Glauber dynamics of the Ising ferromagnet in a field on the dice lattice

Every site of the dice lattice (each hub site has 6 neighbours; each rim site has 3 neighbours) has a spin + or −. A configuration's weight has a factor 4/3 per bond with equal spins and 2 per +. At rate 1 each site is redrawn given the rest. Bound the generator's least nonzero decay rate Δ, for all large periodic systems whose sides are multiples of 6 cells.

All bounds and ranges are rounded outwards (lower limits down, upper ones up). The percentage width comes from the printed bounds.

Dobrushin's bound. A one-site difference between two coupled copies heals at rate 1. It spreads to a neighbour no faster than its influence, the total variation by which it changes that neighbour's law. So Δ ≥ 1 − Σ influence. Throughout, outside neighbours are treated as independent, even if shared or adjacent, which only adds cases. A site's law, as one neighbour (the partner) changes, with one row for each value of its odds:
other neighbours | odds +:− without the partner | P(+) if the partner is +, − | influence (decimals rounded up)
hub site:
+++++ | 2048:243 | 8192/8921, 512/593 | 0.0549
++++− | 128:27 | 512/593, 32/41 | 0.0830
+++−− | 8:3 | 32/41, 2/3 | 14/123
++−−− | 3:2 | 2/3, 9/17 | 7/51
+−−−− | 27:32 | 9/17, 81/209 | 504/3553
−−−−− | 243:512 | 81/209, 729/2777 | 0.1251
rim site:
++ | 32:9 | 128/155, 8/11 | 168/1705
+− | 2:1 | 8/11, 3/5 | 7/55
−− | 9:8 | 3/5, 27/59 | 42/295
With the largest influences rounded up, weighting hub and rim sites 7:5 multiplies each term by the neighbour's weight over the site's, and 1 − max((30/7)·42/295, (21/5)·0.1419) gives Δ ≥ 23/59.

Pairs. Minus the generator is a sum H of projectors hₓ = 1 − (conditional average over site x), which commute unless adjacent, so H² ≥ H + Σ{h,h′} over bonds. Also {h,h′} ≥ −c(th + h′/t) for any t > 0, with c the two sites' maximal correlation given the rest. The largest distinct values:
their odds without each other | joint weights | c²
8:3, 9:8 | [[96,64], [27,32]] | 1344²/(160·59·123·96) = 0.0162
3:2, 2:1 | [[24,9], [12,8]] | 84²/(33·20·36·17) = 49/2805
3:2, 9:8 | [[54,36], [27,32]] | 756²/(90·59·81·68) = 98/5015
27:32, 2:1 | [[216,81], [192,128]] | 12096²/(297·320·408·209) = 0.0181
27:32, 9:8 | [[243,162], [216,256]] | 27216²/(405·472·459·418) = 0.0202
243:512, 9:8 | [[2187,1458], [3456,4096]] | 0.0178
So c ≤ 0.1422. Then weighting hub and rim sites 7:5 multiplies each term by the neighbour's weight over the site's, and 1 − max((30/7)·0.1422, (21/5)·0.1422) gives Δ ≥ 0.390.

The coefficient of h may depend on the other sites, which h leaves alone. An exact check shows {h,h′} + ah + a′h′ ≥ 0 with these a, listed by the site's odds without its partner, for partner +, −:
hub site: 2048:243 → 0.09, −0.01; 128:27 → 0.1, 0; 8:3 → 0.13, 0.02; 3:2 → 0.15, 0.04; 27:32 → 0.17, 0.07; 243:512 → 0.17, 0.09
rim site: 32:9 → 0.17, 0.06; 2:1 → 0.22, 0.11; 9:8 → 0.29, 0.17
Over its bonds, a site's a add up, for example, to 6·0.09 = 0.54 amid ++++++ (hub); −0.01 + 5·0.1 = 0.49 amid +++++− (hub); 2·0 + 4·0.13 = 0.52 amid ++++−− (hub); 3·0.02 + 3·0.15 = 0.51 amid +++−−− (hub); 4·0.04 + 2·0.17 = 0.5 amid ++−−−− (hub); 3·0.17 = 0.51 amid +++ (rim); 0.06 + 2·0.22 = 0.5 amid ++− (rim); 2·0.11 + 0.29 = 0.51 amid +−− (rim). The largest possible sum is 0.54, so Δ ≥ 0.46.

Clusters. A semidefinite program shares the products in H² among the bonds and the connected sets of k sites, so that each set's Σb{h,h′} + Σah is ≥ 0 for every boundary. Then Δ ≥ 1 − Σa, summed over the sets that contain a site.
k | shapes | boundary cases | Δ ≥ (each a constant) | Δ ≥ (each a depends on the neighbours) | unknowns in the latter | seconds
2 | 1 | 18 | 0.397 | 0.515 | 18 | 0.04
3 | 2 | 90 | 0.412 | 0.532 | 61 | 0.2
4 | 4 | 339 | 0.435 | 0.550 | 136 | 4
Without the positive products of non-neighbours, k = 4 gives 0.524.

Upper bound. Δ ≤ ⟨H²⟩/⟨H⟩ for any test function. Take Σεₓuₓ, with u = 1, −1 on +, − and ε of one sign, of size 3:2 on hub and rim sites. With dₓ = hₓuₓ, the ratio is 1 + 2Σ_bonds Re(ε*ε′)⟨dd′⟩/Σ_sites |ε|²⟨d²⟩. Each average lies between its extremes over all boundary conditions of a surrounding patch:
patch | ⟨d²⟩ hub | ⟨d²⟩ rim | ⟨dd′⟩ | Δ ≤
9 sites (0.02 s) | 0.519 to 0.737 | 0.656 to 0.824 | −0.0938 to −0.0544 | 0.704
14 sites (0.03 s) | 0.538 to 0.649 | 0.672 to 0.762 | −0.0801 to −0.0569 | 0.657
20 sites (1 s) | 0.545 to 0.606 | 0.682 to 0.717 | −0.07 to −0.0589 | 0.622
Per cell, the last is 1 + (−72·0.0589)/(9·0.606 + 8·0.717). So 0.550 ≤ Δ ≤ 0.622, a width of 12% of the upper bound.